The two lowest D levels of four bosons on a centre of charge 18, by Lehmann's method

Four identical spinless bosons of unit mass and charge −1 move around a fixed charge Z = 18. In the continuum and in atomic units, H = Σᵢ(pᵢ²/2 − 18/rᵢ) + Σᵢ<ⱼ 1/rᵢⱼ. The sector D has L = 2 and even parity, with multiplets at E₁ ≤ E₂ ≤ …. Enclose E₁ and E₂.

Bounds and ranges are rounded outwards (lower ends down, upper ends up), with c and η rounded up. Gaps and the last table's ranges come from the printed numbers.

For a large nuclear charge Z, first-order perturbation theory gives:
order as Z → ∞ | configuration | energy | at Z = 18
1 | 1s³3d | −(14/9)Z² + 2.2088Z | −464.24
2 | 1s³4d | −(49/32)Z² + 2.0627Z | −459.00
3 | 1s³5d | −(38/25)Z² + 1.9951Z | −456.57

Lehmann's method needs a proved count of the D levels below some ρ. Bazley's inequality 1/r₁₂ ≥ P(P r₁₂ P)⁻¹P gives solvable Hamiltonians below H, where P projects on pairs from a set of hydrogenic and compact Slater-type orbitals. All omitted orbitals of each l are lowered to the first of them (marked ≥) and feel no repulsion, so the lowest state that uses one is infinitely degenerate, and caps every bound.
orbitals | states | cap (core + omitted orbitals) | E₁ ≥ | E₂ ≥ | E₃ ≥
no repulsion | – | – | −504 | −496.125 | −492.48
1s, 3d–5d | 110 | S + ≥6d at −465.815 | −474.053 | −468.536 | −465.956
1s, 3d–5d + 2 compact | 203 | S + ≥6d at −460.132 | −468.374 | −462.855 | −460.274
1s, 3d–5d + 5 compact | 785 | S + ≥6d at −458.741 | −466.972 | −461.460 | −458.883
1s, 3d–6d + 5 compact | 1392 | S + ≥7d at −457.548 | −466.954 | −461.434 | −458.865
1s, 3d–6d + 9 compact | 4669 | S + ≥7d at −457.145 | −466.521 | −461.016 | −458.456
1s, 3d–6d + 25 compact | 95798 | S + ≥7d at −456.778 | −466.050 | −460.583 | −458.056

From above, 500 Gaussians exp(−Σ aᵢⱼ rᵢ·rⱼ) times (uₓ + iu_y)(vₓ + iv_y), with u and v linear in the rᵢ, projected on D, give E₁ ≤ −465.55205 and E₂ ≤ −460.0842. E₁ and E₂ are at least 4.9 apart; E₂ and E₃ are at least 2.0 apart. So exactly two levels lie below ρ = −458.056.

If (H − x)(H − ρ)/(H + c) is negative on a j-dimensional trial space, with H + c > 0, at least j levels lie between x and ρ. For normalized Ritz vectors ψᵢ with values Uᵢ, the inverse is needed only on Rᵢ = (H − Uᵢ)ψᵢ, and only from above (Goerisch). Split H into kinetic and potential energy, T + V. In this sector H ≥ −466.05, so a dilation gives 0.88T + V ≥ −466.05/0.88. Hence H + c ≥ 0.12(T + 40) for c = 534.5 ≥ 0.12 × 40 + 466.05/0.88. Heat kernels then give a matrix η ≥ ⟨Rᵢ,(T + 40)⁻¹Rⱼ⟩. As (ρ + c)/0.12 ≤ 638, level i loses about 638ηᵢᵢ/(ρ − Uᵢ) while that is well below the spacings. Otherwise a higher vector's loss can drag down the levels beneath it. The proved bounds solve the whole 2×2 problem, in ball arithmetic.
15 Gaussians (2.4 s):
  U₁ = −464.928, ‖R₁‖² = 25800, η₁₁ = 0.501, proved E₁ ≥ −512.3
  U₂ = −459.615, ‖R₂‖² = 24500, η₂₂ = 0.415, proved E₂ ≥ −490.2
50 Gaussians (12 s):
  U₁ = −465.521, ‖R₁‖² = 9140, η₁₁ = 0.0304, proved E₁ ≥ −469.48
  U₂ = −460.047, ‖R₂‖² = 9300, η₂₂ = 0.0307, proved E₂ ≥ −467.22
180 Gaussians (110 s):
  U₁ = −465.5513, ‖R₁‖² = 1560, loss ≈ 638 × 7.48×10⁻⁴/7.50 = 0.064, proved E₁ ≥ −465.6153
  U₂ = −460.083, ‖R₂‖² = 1490, loss ≈ 638 × 9.27×10⁻⁴/2.03 = 0.29, proved E₂ ≥ −460.374
500 Gaussians (910 s):
  U₁ = −465.55205, ‖R₁‖² = 366, loss ≈ 638 × 3.20×10⁻⁵/7.50 = 0.0027, proved E₁ ≥ −465.55478
  U₂ = −460.0842, ‖R₂‖² = 360, loss ≈ 638 × 4.50×10⁻⁵/2.03 = 0.014, proved E₂ ≥ −460.0984

Lower bounds with 500 Gaussians, and gaps relative to binding energies of about 12.5 and 7.03:
method | E₁ | E₂
comparison Hamiltonian | −466.050 (4.0%) | −460.583 (7.1%)
Lehmann without the weight 1/(H + c) | −639 (1400%) | −513.6 (761%)
one vector, ρ = the next comparison level | −465.55601 (0.032%) | −460.0984 (0.20%)
one vector, ρ = the bound just proved for the level above | −465.55568 (0.029%) | −460.0984 (0.20%)
both vectors together | −465.55478 (0.022%) | −460.0984 (0.20%)
For E₁, moving ρ from −460.583 to −458.056 by including the higher vector narrows the gap by a factor of 1.5.

The D continuum starts at the lowest S level of three bosons, which a separate calculation puts in [−453.0545, −453.0544]. The best enclosures follow, with each binding energy also written as 112.5/ν². The last two columns are the trial states', and uncertified.
i | Eᵢ | Eᵢ − E₁ | binding | ν | ⟨Σrᵢ⟩ | repulsion
1 | [−465.55478, −465.55205] | 0 | [12.4975, 12.5004] | [2.99995, 3.00031] | 0.961 | 37.14
2 | [−460.0984, −460.0842] | [5.453, 5.471] | [7.029, 7.044] | [3.9963, 4.0007] | 1.66 | 34.95